Weighted clusters for the mixed-field Ising antiferromagnet on the J₁–J₂ kagome lattice, J = (1, 1), g = 4, h = 2.5

Spins 1/2 with Pauli matrices X, Y, Z sit on the infinite J₁–J₂ kagome lattice. Its 2D cell has three sites (A1 to A3), and A2(1,−1) is A2 shifted by (1,−1) cells. Each cell's twelve bonds form two symmetry classes:
class 1, J₁ = 1: A1–A2, A1–A2(1,−1), A1–A3, A1–A3(0,−1), A2–A3, A2–A3(−1,0) (first neighbours, making a connected net)
class 2, J₂ = 1: A1–A2(1,0), A1–A2(0,−1), A1–A3(−1,0), A1–A3(1,−1), A2–A3(0,−1), A2–A3(−1,1) (second neighbours, making separate nets)
H = Σ J ZᵢZⱼ − h Σ Xᵢ − g Σ Zᵢ counts each bond once, with g = 4 and h = 2.5. Bound the ground-state energy per site, e.

Bounds are rounded outwards (lower ones down, upper ones up). Unless stated otherwise, gaps and percentages come from the printed numbers.

Let z₁, z₂ be the means of ⟨ZZ⟩ over each class, x that of ⟨X⟩ over the sites and m that of ⟨Z⟩ over the sites. Then e = 2z₁ + 2z₂ − 2.5 x − 4m. A site's X term anticommutes with its half of its bonds plus its Z term, of norm 8. Their squares add, so e ≥ −√(2.5² + 8²) ≥ −8.3816.

Any state bounds e from above. These repeat a unit along the given cell vectors, perhaps with commuting or disjoint gates on top, so that interval arithmetic can evaluate them on the infinite lattice.
optimized unit | repeated by | e ≤
three unentangled spins | (1,0) (0,1) | −3.4368
three spins with 12 commuting gates exp(−iθSᶻSᶻ), one a bond, in local axes | (1,0) (0,1) | −3.4808
one 15-site cluster | (2,−3) (1,1) | −3.4646
one 15-site cluster joined by three 4-site and one 3-site gate | (2,−3) (1,1) | −3.4772

For Anderson's cluster bound, spread one cell's total couplings, 6 for z₁, 6 for z₂, −7.5 for x and −12 for m, over the matching terms in a cluster, to make an operator W. Averaged over its symmetry copies, ⟨W⟩ = 3e in the ground state, so e ≥ λ/3 for its lowest eigenvalue λ. The weights can be tuned, and other terms added with weights that cancel over equivalent places, since neither changes that average. These are six of 49 clusters tried with tuned weights, each the best trade-off of bound and simplicity in its size range, except IV, picked as a weaker contrast:
I, a triangle with two of its 13 neighbours: A1, A3, A2(1,0), A1(1,0), A2(1,−1)
II, a class-1 bond with five of its eleven neighbours: A1, A2, A3, A3(−1,0), A3(0,−1), A1(−1,0), A2(0,−1)
III, A1 with its eight neighbours: A1, A2, A3, A3(0,−1), A2(1,−1), A2(1,0), A2(0,−1), A3(−1,0), A3(1,−1)
IV, a class-2 triangle with six of its 15 neighbours: A1, A2(1,0), A3(1,−1), A2, A1(0,1), A3(1,0), A3(0,−1), A1(1,−1), A2(2,−1)
V, A1 with its eight neighbours and two further sites: A1, A2, A3, A3(0,−1), A2(1,−1), A1(1,0), A1(−1,0), A2(1,0), A2(0,−1), A3(−1,0), A3(1,−1)
VI, a class-2 triangle with nine of its 15 neighbours: A1, A2(1,0), A3(1,−1), A3, A1(1,0), A2(1,−1), A2, A1(0,1), A3(1,0), A3(0,−1), A1(1,−1), A2(2,−1)

The table has certified lower bounds on e, with the number of free weights in brackets. The gap is from a row's best bound to the best trial state's energy, relative to that energy's magnitude, 3.4808.
cluster | sites | bonds by class | equal weights | tuned weights | added pair terms | added three-site terms | gap | seconds
I | 5 | 4+4 | −3.7947 | −3.7312 (7) | −3.6898 (20) | −3.6850 (66) | 5.9% | 0.2
II | 7 | 8+6 | −3.8243 | −3.6522 (12) | −3.6258 (42) | −3.6134 (160) | 3.8% | 3
III | 9 | 10+8 | −4.0053 | −3.6099 (8) | −3.5899 (29) | −3.5785 (111) | 2.8% | 8
IV | 9 | 6+9 | −3.8562 | −3.7383 (4) | −3.7163 (13) | −3.7149 (45) | 6.7% | 2
V | 11 | 14+12 | −3.7663 | −3.5873 (12) | −3.5600 (51) | not run | 2.3% | 5
VI | 12 | 18+12 | −3.6515 | −3.5965 (4) | −3.5955 (12) | not run | 3.3% | 4
On V, tuned weights close 63% of the gap from −3.7663 and added pair terms 9.6%. The 7 sites of II beat the 9 of IV by 0.1015.

Number the sites of V from 1 to 11. Each row's terms share its weight evenly.
for | terms | equal weight | mean in a ground state of that W | tuned weight
z₁ | 1–2, 1–3, 1–4, 1–5 | 12/7 | −0.476 | 3.86
z₁ | 2–3, 4–5 | 6/7 | 0.196 | 0.7
z₁ | 2–10, 3–8, 4–9, 5–11 | 12/7 | 0.350 | 1.25
z₁ | 6–8, 6–11, 7–9, 7–10 | 12/7 | −0.180 | 0.19
z₂ | 1–8, 1–9, 1–10, 1–11 | 2 | −0.620 | 3.51
z₂ | 2–4, 3–5 | 1 | 0.209 | 0.89
z₂ | 2–7, 3–6, 4–7, 5–6 | 2 | −0.234 | 0.94
z₂ | 8–11, 9–10 | 1 | 0.496 | 0.66
x | 1 | −15/22 | 0.551 | −3.26
x | 2, 3, 4, 5 | −30/11 | 0.763 | −2.72
x | 6, 7 | −15/11 | 0.913 | −0.13
x | 8, 9, 10, 11 | −30/11 | 0.643 | −1.39
m | 1 | −12/11 | −0.758 | −4.05
m | 2, 3, 4, 5 | −48/11 | 0.545 | −4.53
m | 6, 7 | −24/11 | −0.102 | −0.48
m | 8, 9, 10, 11 | −48/11 | 0.724 | −2.94
Equal weights let m be −0.758 on site 1 but 0.724 on the equivalent site 8. Tuning gives these two terms the weights −4.1 and −0.74, and both means become 0.316 in a mixture of the tuned W's lowest states. With these rounded weights, interval Cholesky factorization proves W ≥ −10.7617, so e ≥ −3.5873.

That optimum still tells apart operators that the lattice makes equivalent. Added terms equalize the sets (a), (b) and (c) in turn, each the best of up to four tried, using seven of the 39 further free weights.
set | added terms | mean just before its turn | weight
(a) | Y₁Y₈, Y₁Y₉, Y₁Y₁₀, Y₁Y₁₁ | 0.128 | −0.52
(a) | Y₂Y₄, Y₃Y₅ | 0.145 | 0.36
(a) | Y₃Y₆, Y₅Y₆, Y₂Y₇, Y₄Y₇ | 0.161 | −0.04
(a) | Y₈Y₁₁, Y₉Y₁₀ | 0.201 | 0.2
(b) | Z₁Z₆, Z₁Z₇ | 0.360 | −0.79
(b) | Z₃Z₁₁, Z₅Z₈, Z₂Z₉, Z₄Z₁₀ | 0.433 | 0.79
(c) | Y₁Y₂, Y₁Y₃, Y₁Y₄, Y₁Y₅ | 0.114 | 0.31
(c) | Y₂Y₃, Y₄Y₅ | 0.097 | −0.32
(c) | Y₂Y₁₀, Y₅Y₁₁, Y₃Y₈, Y₄Y₉ | 0.123 | 0.4
(c) | Y₆Y₈, Y₆Y₁₁, Y₇Y₉, Y₇Y₁₀ | 0.102 | −0.39
The 16 earlier weights are now 4.93, −0.02, 1.59, −0.5, 3.72, 1.37, 0.34, 0.57, −4.36, −2.11, −0.22, −0.81, −4.76, −4.62, 0.17, −2.79. With this rounding, W ≥ −10.7098, so e ≥ −3.5700, a gain of 0.0173. With unrounded weights, the three steps bring 36%, 49% and 15% of the gain. The table's −3.5600 comes from a separate certificate, with all 51 free weights tuned to seven decimals.

The best lower bound is the table's entry for V with added pair terms, whose certificate isn't printed. So −3.5600 ≤ e ≤ −3.4808, which is 0.0440 to 0.1232 below the unentangled state's −3.4368. Diagonalizing 12 sites with periods (2,0) (0,2) gives an uncertified −3.5383.
uncertified mean | optimum of cluster V | best trial state | difference × coefficient in e
z₁ | −0.0890 | −0.1255 | −0.0730
z₂ | −0.1032 | −0.1277 | −0.0490
x | 0.7640 | 0.6921 | 0.1798
m | 0.3164 | 0.3110 | 0.0216
The last column adds up to 0.0794, which differs from cluster V's gap of 0.0792 owing to rounding.

Retuning cluster V, without added terms, at other values of h gives these bounds, beside its uncertified means:
h | e ≥ | z₁ | z₂ | x | m
1 | −2.7935 | −0.31 | −0.31 | 0.26 | 0.32
1.5 | −2.9619 | −0.26 | −0.27 | 0.42 | 0.32
2 | −3.2281 | −0.16 | −0.18 | 0.64 | 0.32
3 | −3.9947 | −0.04 | −0.07 | 0.84 | 0.31
3.5 | −4.4254 | −0.02 | −0.04 | 0.88 | 0.31
4.5 | −5.3221 | −0.01 | −0.02 | 0.91 | 0.29
Used as a trial state at another h, the original ground state has energy e + (−x)(h − 2.5), which can't be below that row's bound. Since e ≤ −3.4808, h = 4.5 gives x ≤ (−5.3221 + 3.4808)/(−2) ≤ 0.921 and h = 1.5 gives x ≥ (−2.9619 + 3.4808)/1 ≥ 0.518.